Squares of differential operators for a position-dependent mass

(a) On the line, with p = −i d/dx, let H = (1/2)px²p + p² + 3x⁴ + 2x². Enclose E₀, the infimum of ⟨H⟩.
(b) As in (a), with H = 2px²p + p² + 3x⁴ + 2x².
(c) As in (a), with H = 4px²p + p² + 3x⁴ + 2x².

Bounds are rounded outwards (lower ones down, upper ones up). Gaps and percentages come from the rounded numbers as printed.

(a) H is real, so take ψ real. Products are reduced by parts: ∫fψψ′ = −½∫f′ψ².

The squares
  3‖x²ψ − (1/3)ψ‖² = ⟨3x⁴ − 2x² + 1/3⟩
  (1/2)‖xψ′‖² = ⟨(1/2)px²p⟩
  ‖ψ′ + 2xψ‖² = ⟨p² + 4x² − 2⟩
add up to ⟨H − 5/3⟩, so E₀ ≥ 5/3 > 1.666.

Mixing xψ′ into the squares does better:
  3‖x²ψ + (7/18)xψ′‖² = ⟨(49/108)px²p + 3x⁴ − (7/2)x²⟩
  (5/108)‖xψ′‖² = ⟨(5/108)px²p⟩
  ‖ψ′ + (7/3)xψ‖² = ⟨p² + (49/9)x² − 7/3⟩
  (1/18)‖xψ‖² = ⟨(1/18)x²⟩
These add up to ⟨H − 7/3⟩, so E₀ ≥ 7/3 > 2.333.

The state e^(−5x²/4) has ⟨px²p⟩ = 3/4, ⟨p²⟩ = 5/4, ⟨x⁴⟩ = 3/25 and ⟨x²⟩ = 1/5, so E₀ ≤ 3/8 + 5/4 + 9/25 + 2/5 = 477/200 = 2.385.

So 2.333 ≤ E₀ ≤ 2.385, a gap of 2.4% of the height above the least value of H's Weyl symbol (2.13). Numerically (uncertified) E₀ ≈ 2.3823. On the same scale the lower bounds 1.666 and 2.333 miss it by 34% and 2.3%, and the upper by 0.13%.

(b) The squares
  3‖x²ψ − (1/3)ψ‖² = ⟨3x⁴ − 2x² + 1/3⟩
  2‖xψ′‖² = ⟨2px²p⟩
  ‖ψ′ + 2xψ‖² = ⟨p² + 4x² − 2⟩
add up to ⟨H − 5/3⟩, so E₀ ≥ 5/3 > 1.66.

Mixing xψ′ into the squares does better:
  3‖x²ψ + (19/24)xψ′ + (1/4)ψ‖² = ⟨(361/192)px²p + 3x⁴ − (45/8)x² − 13/32⟩
  (23/192)‖xψ′ + (6/23)ψ‖² = ⟨(23/192)px²p − 17/736⟩
  ‖ψ′ + (11/4)xψ‖² = ⟨p² + (121/16)x² − 11/4⟩
  (1/16)‖xψ‖² = ⟨(1/16)x²⟩
These add up to ⟨H − 585/184⟩, so E₀ ≥ 585/184 > 3.17.

The state e^(−5x²/4) has ⟨px²p⟩ = 3/4, ⟨p²⟩ = 5/4, ⟨x⁴⟩ = 3/25 and ⟨x²⟩ = 1/5, so E₀ ≤ 3/2 + 5/4 + 9/25 + 2/5 = 351/100 = 3.51.

So 3.17 ≤ E₀ ≤ 3.51, a gap of 14% of the height above the least value of H's Weyl symbol (2.43). Numerically (uncertified) E₀ ≈ 3.431. On the same scale the lower bounds 1.66 and 3.17 miss it by 73% and 11%, and the upper by 3.3%.

(c) The squares
  3‖x²ψ − (1/3)ψ‖² = ⟨3x⁴ − 2x² + 1/3⟩
  4‖xψ′‖² = ⟨4px²p⟩
  ‖ψ′ + 2xψ‖² = ⟨p² + 4x² − 2⟩
add up to ⟨H − 5/3⟩, so E₀ ≥ 5/3 > 1.66.

Mixing xψ′ into the squares does better:
  3‖x²ψ + (17/15)xψ′ + (2/5)ψ‖² = ⟨(289/75)px²p + 3x⁴ − (39/5)x² − 22/25⟩
  (11/75)‖xψ′ + (3/11)ψ‖² = ⟨(11/75)px²p − 8/275⟩
  ‖ψ′ + (31/10)xψ‖² = ⟨p² + (961/100)x² − 31/10⟩
  (19/100)‖xψ‖² = ⟨(19/100)x²⟩
These add up to ⟨H − 441/110⟩, so E₀ ≥ 441/110 > 4.00.

The state e^(−x²) has ⟨px²p⟩ = 3/4, ⟨p²⟩ = 1, ⟨x⁴⟩ = 3/16 and ⟨x²⟩ = 1/4, so E₀ ≤ 3 + 1 + 9/16 + 1/2 = 81/16 < 5.07.

So 4.00 ≤ E₀ ≤ 5.07, a gap of 40% of the height above the least value of H's Weyl symbol (2.69). Numerically (uncertified) E₀ ≈ 4.691. On the same scale the lower bounds 1.66 and 4.00 miss it by 113% and 26%, and the upper by 14%.